Raising a lower bound a few operators at a time: 4 electrons in 4 orbitals of methylglyoxal with its C2–O3 bond stretched to 1.85 Å, with one electron removed

Methylglyoxal (C₃H₄O₂, SMILES CC(=O)C=O, with its heavy atoms numbered from the left), with its C2–O3 bond stretched from 1.20 to 1.85 Å. We keep 4 electrons in 4 localized RHF/6-31G orbitals, and freeze the other 34. Filled in the mean field: 1 = σ(C2–O3), 2 = p(O3). Empty: 3 = p(C2), 4 = σ*(C2–O3).

Let a_p and b_p remove an up and a down electron from orbital p, and E_pq = a_p†a_q + b_p†b_q. Then H = Σ h_pq E_pq + ½ Σ (pq|rs) (E_pq E_rs − δ_qr E_ps) is defined by these rounded integrals, with h_pq = h_qp and (pq|rs) = (qp|rs) = (rs|pq). Any others are set to zero. That can drop small repulsion integrals, apart from their mean field, which we add to h. With that and the rounding, this H is only a model of the active space. Energies are in millihartree.
h11 = −2058, h22 = −1979, h33 = −1411, h44 = −1842, h12 = 1, h14 = 215, h23 = 111, h34 = −3
(11|11) = 604, (11|22) = 434, (11|33) = 489, (11|44) = 531, (22|22) = 701, (22|33) = 311, (22|44) = 600, (33|33) = 577, (33|44) = 393, (44|44) = 663
(12|12) = 19, (13|13) = 51, (14|14) = 157, (23|23) = 48, (24|24) = 29, (34|34) = 21
(11|14) = 62, (11|23) = 10, (22|14) = −146, (22|23) = −115, (33|14) = 114, (33|23) = 58, (44|14) = −100, (44|23) = −67
(12|13) = 16, (12|24) = −16, (12|34) = 15, (13|24) = 8, (13|34) = 29, (14|23) = 70, (24|34) = −5

Here we take one electron away, and keep the same orbitals and geometry.

E₀ is the lowest energy of this finite-basis H for N↑ = 2 up and N↓ = 1 down electrons. Write u_p = a_p†a_p and d_p = b_p†b_p for the occupations. ⟨H⟩ is linear in the moments, the expectation values of normal-ordered products, which make up the reduced density matrices (RDMs). As H is real, we can take the state to be real, so that a product and its adjoint have the same moment. Minimizing ⟨H⟩ over all values of the moments that meet a chosen set of necessary conditions is a semidefinite program, and gives a lower bound (the variational 2-RDM method, or bootstrap).

The N-representability conditions that we impose are:
- Sum rules: ⟨(N↑ − 2)X⟩ = ⟨(N↓ − 1)X⟩ = 0, where X is 1, a_p†a_q or b_p†b_q.
- Box bounds: a product of occupations has a moment between 0 and 1, and any other moment is within ±0.5.
- ⟨A†A⟩ ≥ 0 for each single operator A that is a product of one or two creators or annihilators.
- The square O†O has ⟨O†O⟩ ≥ 0 for every real combination O of the operators in a chosen basis, so that their moment matrix ⟨A†B⟩ is positive semidefinite. It has a block for each way of changing N↑ and N↓: a†a (with b†b and 1), a†b, b†a, aa, ba, bb, a†a†, a†b†, b†b†, a, b, a† and b†. Complete blocks give the P (pair), Q (hole pair) and G (particle–hole) conditions.

This H is small enough to diagonalize, so we do that first. To make a trial state, we take the main kets of the exact lowest state, and optimize and round their amplitudes. This trial state, which we don't normalize, gives an upper bound. In its kets, pq creates the singlet pair a_p†b_q† + a_q†b_p†, pp creates a_p†b_p†, and a lone p creates a_p†.
ψ = 100|11 2⟩ − 28|14 2⟩ − 18|44 2⟩ − 11|11 3⟩ − 8|24 1⟩ + 5|44 3⟩ − 3|33 2⟩ + 2|34 1⟩
Its energy is U ≈ −4755.636, and its correlation energy, counted from the determinant of its most occupied natural orbitals, is 50. The orbitals hold 1.83, 0.99, 0.01 and 0.17 electrons. By the gap we mean U minus the lower bound, and by a gain or loss a rise or fall of the lower bound. We also solve with complete blocks beforehand, and use that bound and E₀ to judge our progress and decide when to stop.

We start from 77 operators, and add 5 by a quick search that, after each solve, takes the candidate with the highest estimated gain per operator. That gives this basis:
Complete blocks: a†a, b†a, aa, bb, a†b†
Block ba: b1a1, b4a1, b2a3, b3a3, b4a4
The bound is then −4758.052.

At each step we look for single operators or small groups that would rule out the current minimizer, and shortlist them, mainly by cheap estimates that use ψ. We try each candidate by solving again, and keep the one that raises the bound most per operator. Those that we show or work through are picked afterwards: the winner, and a sample that favours large gains and violations. Choices are made before rounding, and ties or very near ties are broken arbitrarily. Gains, losses and computed bounds follow from the rounded gaps, so a very small gain or loss shows as zero. Moments, matrix entries, weights and other diagnostics are each rounded from unrounded values, so they can disagree in the last digits, or show as zero when small. Numbers are computed in floating point unless they are called proved. Proved bounds are rounded outwards, and the windows between them come from the printed numbers, as do percentages. By the minimizer we mean the optimal moments, taken near their analytic centre if they aren't unique.

The dual solution is a certificate: it writes ⟨H⟩ as the bound plus nonnegative terms, such as weighted squares. A term's slack is its value in ψ, so the slacks add up to the gap and show where the bound, or ψ, falls short. In a tight certificate, an operator's square can therefore have a large weight only if the operator nearly annihilates ψ. A certificate's split into squares isn't unique, so squares that we quote in different places can come from different splits. If a square averages to −v at the minimizer, forcing it up to zero should raise the bound by about kv²/2, where k is its stiffness. A new operator often gains more than that, since it allows other squares too. One extra solve gives the stiffness of every square: 1/k = gᵀ(∇²Φ)⁻¹g, where g is the gradient of that average with respect to the independent moments, and Φ = −μ Σ log det is the interior-point solver's barrier, summed over the blocks and scalar inequalities, at the central path's point with μ = gap/200.

Step 1. The gap is 2.416. We try 22 candidates, and show 6.
Slack in each block or other part of the certificate, leaving out any that rounds to zero: a†a 2.09, b†a 0.10, aa 0.04, ba 0.14, a†b† 0.05.
Terms with most slack, taking at most one from each block: the square of b1†b4 − 0.98 d2 + 0.82 a1†a4 + 1.4 + … with weight 272 has 1.0.
The off-diagonal moments that lower the minimizer's energy most, relative to ψ, are ⟨u2a1†a4⟩ = −0.201 (−0.208 in ψ; coefficient −260 in ⟨H⟩, counting every term with this moment), ⟨a1†a2†a4a3⟩ = 0.021 (0.009 in ψ; coefficient −124 in ⟨H⟩) and ⟨a1†b1†b3a3⟩ = −0.039 (−0.026 in ψ; coefficient 102 in ⟨H⟩).
add | lowest eigenvector of the enlarged matrix | eigenvalue −v | eigenvector's square in ψ | k | kv²/2 | gain
a1†b1, a4†b4 | 0.8 a4†b4 + 0.6 a1†b1 | −0.00078 | 0.00029 | 61000 | 0.019 | 0.034
a1†b4, a2†b2, a4†b4 | 0.7 a4†b4 − 0.6 a2†b2 + 0.4 a1†b4 | −0.0050 | 0.0010 | 3600 | 0.045 | 0.084
a1†b4, a4†b1 | a1†b4 − 0.2 a4†b1 | −0.0021 | 0.00076 | 14000 | 0.031 | 0.046
a2†b1, a3†b1, a4†b3 | 0.9 a2†b1 − 0.4 a4†b3 − 0.09 a3†b1 | −0.0048 | 0.00023 | 29000 | 0.33 | 0.241
b3a2 | 0.7 b3a2 + 0.7 b3a3 + 0.3 b4a1 − 0.08 b4a4 + … | −0.0046 | 0.00016 | 23000 | 0.24 | 0.214
b1a4 | 0.7 b1a4 + 0.6 b3a3 + 0.3 b2a3 + 0.2 b1a1 + … | −0.0081 | 0.00055 | 9500 | 0.31 | 0.424
We keep b1a4, which takes a pair from σ(C2–O3) and σ*(C2–O3). To see why b1a4 and b1a1 go together, note that b1a4|14 2⟩ = b1a1|11 2⟩. These kets have amplitudes −28 and 100 in ψ, so they cancel in b1a4 + 0.28 b1a1. Its square averages to 0.00081 in ψ, against 0.067 for b1a4 alone. The new certificate has b1a4 in the square of b3a3 + 0.54 b1a4 − 0.32 b4a4 + 0.12 b1a1 + …, with weight 94, and its cross terms with b1a4 supply −32 of the coefficient −200 of ⟨u4b1†b4⟩ in ⟨H⟩.

Step 2. The gap is 1.992. We try 22 candidates, and show 8.
(a) The minimizer has ⟨a2†b4†b2a4⟩ = −0.018 (−0.014 in ψ; coefficient 58 in ⟨H⟩) and ⟨d2a2†a3⟩ = 0.0027 (0.0000 in ψ; coefficient −230 in ⟨H⟩). For A = a2†b2, B = a3†b2 and C = a4†b4,
⟨A†A⟩ = ⟨d2⟩ − ⟨u2d2⟩ = 0.0079
⟨A†B⟩ = −⟨d2a2†a3⟩ = −0.0027, ⟨B†B⟩ = ⟨d2⟩ − ⟨u3d2⟩ = 0.002
⟨A†C⟩ = −⟨a2†b4†b2a4⟩ = 0.0183, ⟨B†C⟩ = −⟨a3†b4†b2a4⟩ = 0.002, ⟨C†C⟩ = ⟨d4⟩ − ⟨u4d4⟩ = 0.035
So O = A + 0.7B − 0.5C has ⟨O†O⟩ = −0.0059, against 0.0021 in ψ.
Adding a2†b2, a3†b2 and a4†b4 would give the enlarged matrix the lowest eigenvalue −0.0034, whose eigenvector's square has stiffness 9300, which suggests a gain of 0.054. They gain 0.064.
(b) The minimizer has ⟨d1⟩ = 0.924 (0.929 in ψ) and ⟨a2†b4†b1a3⟩ = 0.023 (0.019 in ψ; coefficient 140 in ⟨H⟩). For A = a2†b1, B = a3†b4 and C = a3†b1,
⟨A†A⟩ = ⟨d1⟩ − ⟨u2d1⟩ = 0.0067
⟨A†B⟩ = −⟨a2†b4†b1a3⟩ = −0.023, ⟨B†B⟩ = ⟨d4⟩ − ⟨u3d4⟩ = 0.06
⟨A†C⟩ = −⟨d1a2†a3⟩ = 0.091, ⟨B†C⟩ = ⟨b1†b4⟩ − ⟨u3b1†b4⟩ = −0.13, ⟨C†C⟩ = ⟨d1⟩ − ⟨u3d1⟩ = 0.92
So O = A + 0.2B − 0.1C has ⟨O†O⟩ = −0.0039, against 0.00082 in ψ.
Adding a2†b1, a3†b1 and a3†b4 would give eigenvalue −0.0046 and stiffness 15000, so we expect 0.16. They gain 0.145.
Gains from other candidates: a2†b1 and a3†b1 → 0.049; b1a2, b4a2 and b1a3 → 0.255; b1a2, b4a2 and b2a4 → 0.211; b2a2 → 0.109; b3a2 → 0.182; b1a3 and b2a4 → 0.111.
We keep b3a2, which takes a pair from p(O3) and p(C2). Since b3a2 takes an electron from the nearly empty p(C2), it nearly annihilates ψ, and its square averages to only 0.0008 there. The new certificate has b3a2 in the square of b3a2 + 0.89 b3a3 + 0.77 b1a4 − 0.76 b4a4 + …, with weight 33, and its cross terms with b3a2 supply 60 of the coefficient 116 of ⟨d3a2†a3⟩ in ⟨H⟩.

Step 3. The gap is 1.810. We try 22 candidates, and show 7.
Off the diagonal, the energy is lowered most by ⟨a2†b1†b4a3⟩ = −0.042 (−0.029 in ψ; coefficient 140 in ⟨H⟩), ⟨a1†a2†a4a3⟩ = 0.023 (0.009 in ψ; coefficient −124 in ⟨H⟩) and ⟨u2a1†a4⟩ = −0.204 (−0.208 in ψ; coefficient −260 in ⟨H⟩).
The minimizer has ⟨u3d1⟩ = 0.0057 (0.010 in ψ), ⟨a2†b4†b1a3⟩ = 0.0224 (0.019 in ψ; coefficient 140 in ⟨H⟩) and ⟨u2d4⟩ = 0.059. For O = b1a3 − 0.4 b4a2,
⟨O†O⟩ = ⟨u3d1⟩ + 0.16⟨u2d4⟩ − 0.8⟨a2†b4†b1a3⟩ = 0.0057 + 0.0094 − 0.0179 = −0.0028, against 0.0052 in ψ.
Adding b4a2 and b1a3 would give eigenvalue −0.0025 and stiffness 13000, so we expect 0.041. They gain 0.043, and separately they gain 0.001 and 0.001.
Other candidates:
add | eigenvector | −v | in ψ | k | kv²/2 | gain
a1†b4, a2†b2, a4†b4 | 0.6 a4†b4 − 0.6 a2†b2 + 0.4 a1†b4 | −0.0051 | 0.0010 | 4100 | 0.053 | 0.082
a2†b3, a3†b2 | 0.8 a2†b3 − 0.6 a3†b2 | −0.0027 | 0.0020 | 10000 | 0.036 | 0.038
b1a2, b4a2, b1a3 | b1a3 − 0.2 b4a2 + 0.07 b1a2 + … | −0.0055 | 0.00026 | 21000 | 0.32 | 0.272
b1a2, b1a3, b4a3 | 0.9 b1a3 + 0.3 b4a3 + 0.1 b1a2 + … | −0.0041 | 0.00021 | 56000 | 0.47 | 0.620
b2a2 | 0.7 b2a2 + 0.6 b3a3 + 0.1 b1a4 − 0.1 b3a2 + … | −0.0043 | 0.00004 | 11000 | 0.10 | 0.252
b1a3, b2a4 | 0.7 b2a4 + 0.7 b1a3 − 0.04 b4a4 − 0.03 b1a4 + … | −0.0030 | 0.00021 | 24000 | 0.11 | 0.093
We keep b2a2, which takes a pair from p(O3).

Step 4. The gap is 1.558. We try 22 candidates, and show 8.
Slack by part: box bounds 0.01, single operators 0.01, a†a 1.29, b†a 0.05, ba 0.09, a†b† 0.11.
Terms with most slack: the square of b1†b4 + 0.78 a1†a4 − 0.65 u2 + 1.14 + … with weight 309 has 0.63.
(a) The minimizer has ⟨u3d1⟩ = 0.0058 (0.010 in ψ), ⟨u2d1⟩ = 0.92, ⟨u3d4⟩ = 0.004, ⟨d1a2†a3⟩ = −0.090, ⟨u3b1†b4⟩ = 0.0026 and ⟨a2†b1†b4a3⟩ = −0.045. For O = b1a3 + 0.4 b4a3 + 0.1 b1a2,
⟨O†O⟩ = ⟨u3d1⟩ + 0.16⟨u3d4⟩ + 0.01⟨u2d1⟩ + 0.8⟨u3b1†b4⟩ + 0.2⟨d1a2†a3⟩ + 0.08⟨a2†b1†b4a3⟩ = 0.0058 + 0.0006 + 0.0092 + 0.0021 − 0.0180 − 0.0036 = −0.0039, against 0.00033 in ψ.
Adding b1a2, b1a3 and b4a3 would give eigenvalue −0.0036 and stiffness 61000, so we expect 0.40. They gain 0.569, and separately they gain 0.007, 0.004 and 0.001.
(b) The minimizer has ⟨d4a1†a4⟩ = 0.0322 (0.0298 in ψ; coefficient −200 in ⟨H⟩) and ⟨u1d4⟩ = 0.038 (0.034 in ψ). For A = a1†b4, B = a4†b4 and C = a3†b2,
⟨A†A⟩ = ⟨d4⟩ − ⟨u1d4⟩ = 0.0280
⟨A†B⟩ = −⟨d4a1†a4⟩ = −0.0322, ⟨B†B⟩ = ⟨d4⟩ − ⟨u4d4⟩ = 0.0358
⟨A†C⟩ = −⟨a1†b2†b4a3⟩ = 0.0032, ⟨B†C⟩ = −⟨a3†b4†b2a4⟩ = 0.0019, ⟨C†C⟩ = ⟨d2⟩ − ⟨u3d2⟩ = 0.004
So O = A + 0.9B − 0.8C has ⟨O†O⟩ = −0.0063, against 0.00001 in ψ.
Adding a1†b4, a3†b2 and a4†b4 would give eigenvalue −0.0026 and stiffness 25000, so we expect 0.085. They gain 0.094.
(c) The minimizer has ⟨u2d3⟩ = 0.0019 (0.0008 in ψ). For A = a2†b3 and B = a4†b1,
⟨A†A⟩ = ⟨d3⟩ − ⟨u2d3⟩ = 0
⟨A†B⟩ = −⟨a2†b1†b3a4⟩ = 0.022, ⟨B†B⟩ = ⟨d1⟩ − ⟨u4d1⟩ = 0.86
So O = A − 0.03B has ⟨O†O⟩ = −0.00055, against 0.000094 in ψ.
Adding a2†b3 and a4†b1 would give eigenvalue −0.00058 and stiffness 97000, so we expect 0.016. They gain 0.011.
Gains from other candidates: a1†b4, a2†b2 and a4†b4 → 0.058; a2†b3 and a4†b4 → 0.015; b1a2 → 0.007; b1a2, b4a2 and b1a3 → 0.263; b1a2 and b1a3 → 0.151.
We keep b1a2, b1a3 and b4a3. Note that b1a3|11 3⟩ = b1a2|11 2⟩. These kets have amplitudes −11 and 100 in ψ, so they cancel in b1a3 + 0.11 b1a2. Its square averages to 0.00081 in ψ, against 0.010 for b1a3 alone. The new certificate has b1a2 in the square of b1a3 + 0.61 b4a3 + 0.12 b1a2 + …, with weight 203, and its cross terms with b1a2 supply 30 of the coefficient 140 of ⟨a2†b1†b4a3⟩ in ⟨H⟩.

Step 5. The gap is 0.989. We try 22 candidates, and show 10.
The minimizer has ⟨a2†b4†b2a4⟩ = −0.018 (−0.014 in ψ; coefficient 58 in ⟨H⟩). For A = a2†b2, B = a4†b4 and C = a1†b1,
⟨A†A⟩ = ⟨d2⟩ − ⟨u2d2⟩ = 0.006
⟨A†B⟩ = −⟨a2†b4†b2a4⟩ = 0.0176, ⟨B†B⟩ = ⟨d4⟩ − ⟨u4d4⟩ = 0.035
⟨A†C⟩ = −⟨a1†b2†b1a2⟩ = −0.018, ⟨B†C⟩ = −⟨a1†b4†b1a4⟩ = −0.049, ⟨C†C⟩ = ⟨d1⟩ − ⟨u1d1⟩ = 0.068
So O = A − B − 0.4C has ⟨O†O⟩ = −0.0081, against 0.00040 in ψ.
Adding a1†b1, a2†b2 and a4†b4 would give eigenvalue −0.0041 and stiffness 7500, so we expect 0.063. They gain 0.105.
Other candidates:
add | eigenvector | −v | in ψ | k | kv²/2 | gain
a1†b1, a4†b4 | 0.8 a4†b4 + 0.6 a1†b1 | −0.00027 | 0.00023 | 84000 | 0.003 | 0.005
a1†b2, a1†b3 | 0.8 a1†b2 − 0.5 a1†b3 | −0.0010 | 0.00021 | 44000 | 0.022 | 0.025
a1†b2, a2†b1 | a1†b2 − 0.2 a2†b1 | −0.00040 | 0.00044 | 36000 | 0.003 | 0.007
a2†b2, a2†b3 | a2†b3 + 0.3 a2†b2 | −0.00024 | 0.000001 | 120000 | 0.003 | 0.005
a2†b3, a4†b1 | a2†b3 − 0.025 a4†b1 | −0.00036 | 0.000025 | 130000 | 0.008 | 0.012
b3a1 | 0.8 b3a1 + 0.6 b1a3 + 0.2 b4a3 + 0.07 b1a2 + … | −0.00078 | 0.000015 | 83000 | 0.025 | 0.064
b4a2, b2a4 | 0.9 b2a4 + 0.2 b4a2 − 0.2 b1a3 + 0.2 b4a3 + … | −0.0035 | 0.00039 | 19000 | 0.12 | 0.144
b4a2, b2a4, b3a4 | 0.9 b2a4 − 0.3 b3a4 + 0.2 b4a2 − 0.2 b1a3 + … | −0.0039 | 0.00033 | 21000 | 0.16 | 0.235
b2a4 | b2a4 + 0.2 b1a3 − 0.2 b4a3 − 0.06 b1a2 + … | −0.0023 | 0.00004 | 23000 | 0.061 | 0.049
We keep b4a2, b2a4 and b3a4.

Step 6. The gap is 0.754. We try 15 candidates, and show 8.
Slack by part: a†a 0.59, aa 0.01, ba 0.12, a†b† 0.03.
The minimizer has ⟨u2d3⟩ = 0.0013 (0.0008 in ψ) and ⟨a1†b3†b4a2⟩ = −0.0040 (−0.0031 in ψ; coefficient 30 in ⟨H⟩). For A = a2†b3 and B = a1†b4,
⟨A†A⟩ = ⟨d3⟩ − ⟨u2d3⟩ = 0.00026
⟨A†B⟩ = −⟨a1†b3†b4a2⟩ = 0.0040, ⟨B†B⟩ = ⟨d4⟩ − ⟨u1d4⟩ = 0.029
So O = A − 0.1B has ⟨O†O⟩ = −0.00025, against 0.000025 in ψ.
Adding a1†b4 and a2†b3 would give eigenvalue −0.00029 and stiffness 140000, so we expect 0.006. They gain 0.012.
Other candidates:
add | eigenvector | −v | in ψ | k | kv²/2 | gain
a1†b1, a2†b3 | a2†b3 − 0.09 a1†b1 | −0.00032 | 0.000028 | 180000 | 0.009 | 0.017
a1†b4, a3†b2, a4†b1 | 0.9 a1†b4 − 0.3 a3†b2 − 0.2 a4†b1 | −0.0014 | <0.00001 | 64000 | 0.063 | 0.105
a1†b4, a3†b2, a4†b4 | 0.7 a1†b4 + 0.6 a4†b4 − 0.5 a3†b2 | −0.0017 | 0.00003 | 64000 | 0.092 | 0.118
a1†b4, a4†b1 | a1†b4 − 0.2 a4†b1 | −0.00054 | 0.00074 | 70000 | 0.010 | 0.013
a2†b2, a2†b3 | a2†b3 + 0.2 a2†b2 | −0.000088 | 0.0000003 | 190000 | 0.001 | 0.003
b2a1 | 0.7 b1a3 + 0.5 b2a1 + 0.3 b2a4 − 0.2 b4a2 + … | −0.00018 | 0.000031 | 140000 | 0.002 | 0.011
b3a1 | 0.9 b3a1 + 0.4 b4a3 + 0.3 b3a4 + 0.1 b4a2 + … | −0.00083 | 0.000069 | 160000 | 0.055 | 0.094
We keep b3a1, which takes a pair from σ(C2–O3) and p(C2). Since b3a1 takes an electron from the nearly empty p(C2), it nearly annihilates ψ, and its square averages to only 0.0003 there. The new certificate has b3a1 in the square of b3a1 + 0.61 b3a4 + 0.34 b1a3 + 0.07 b1a2 + …, with weight 175, and its cross terms with b3a1 supply 24 of the coefficient 32 of ⟨a1†b3†b1a2⟩ in ⟨H⟩.

With 10 operators added, the bound is −4756.296 and the gap is 0.660. We stop here, because little is left to gain in this way.

To judge what completing one block would gain, we can add up kv²/2 over the negative eigenvectors that it would have at the last minimizer:
block | lowest eigenvalue | Σ kv²/2 | gain
a†b | −0.0016 | 0.13 | 0.263
ba | −0.00049 | 0.008 | 0.022
a†a† | 0 | 0 | 0.000
b†b† | 0.0074 | 0 | 0.000
Completing every block, which gives all of P, Q and G, would leave a gap of 0.393. Adding the T1 and T2 conditions as well, ⟨O†O + OO†⟩ ≥ 0 for every cubic O, would leave 0.152.

To see which of the first 5 choices still matter, we take each out of the final basis in turn:
operators | gain when added | loss if removed now
b1a4 | 0.424 | 0.227
b3a2 | 0.182 | 0.269
b2a2 | 0.252 | 0.085
b1a2, b1a3, b4a3 | 0.569 | 0.812
b4a2, b2a4, b3a4 | 0.235 | 0.265

The sum-of-squares certificate for the conditions that we chose, rounded to rational numbers and verified in exact arithmetic, proves E₀ ≥ −4756.296. These are some of its main squares:
weight | operator | slack
580 | b3a3 + 0.19 b3a2 + 0.18 b2a3 + 0.09 b4a4 + … | 0.01
372 | b1†b4 + 0.45 a1†a4 − 0.33 u2 + 0.37 + … | 0.23
258 | a1†a4 − 0.32 d2 − 0.28 u2 + 0.36 + … | 0.14
239 | b1a3 + 0.47 b4a3 + 0.26 b3a4 + 0.25 b3a1 + … | 0.01
91 | b4a4 − 0.79 b3a2 − 0.35 b1a4 + 0.07 b1a1 + … | 0.03
64 | d2 − 0.68 u4 − 0.57 u1 − 0.57 b2†b3 + … | 0.02
Note that a1†a4|14 2⟩ = |11 2⟩. These kets have amplitudes −28 and 100 in ψ, so they cancel in a1†a4 + 0.28. Its square averages to 0.058 in ψ, against 0.10 for a1†a4 alone.

With the trial state, we have proved −4756.296 ≤ E₀ ≤ −4755.635, a window of 0.661, or 1.3% of ψ's correlation energy. Our earlier diagonalization gave E₀ ≈ −4755.787, so the lower bound is off by 0.509 and the upper by 0.152.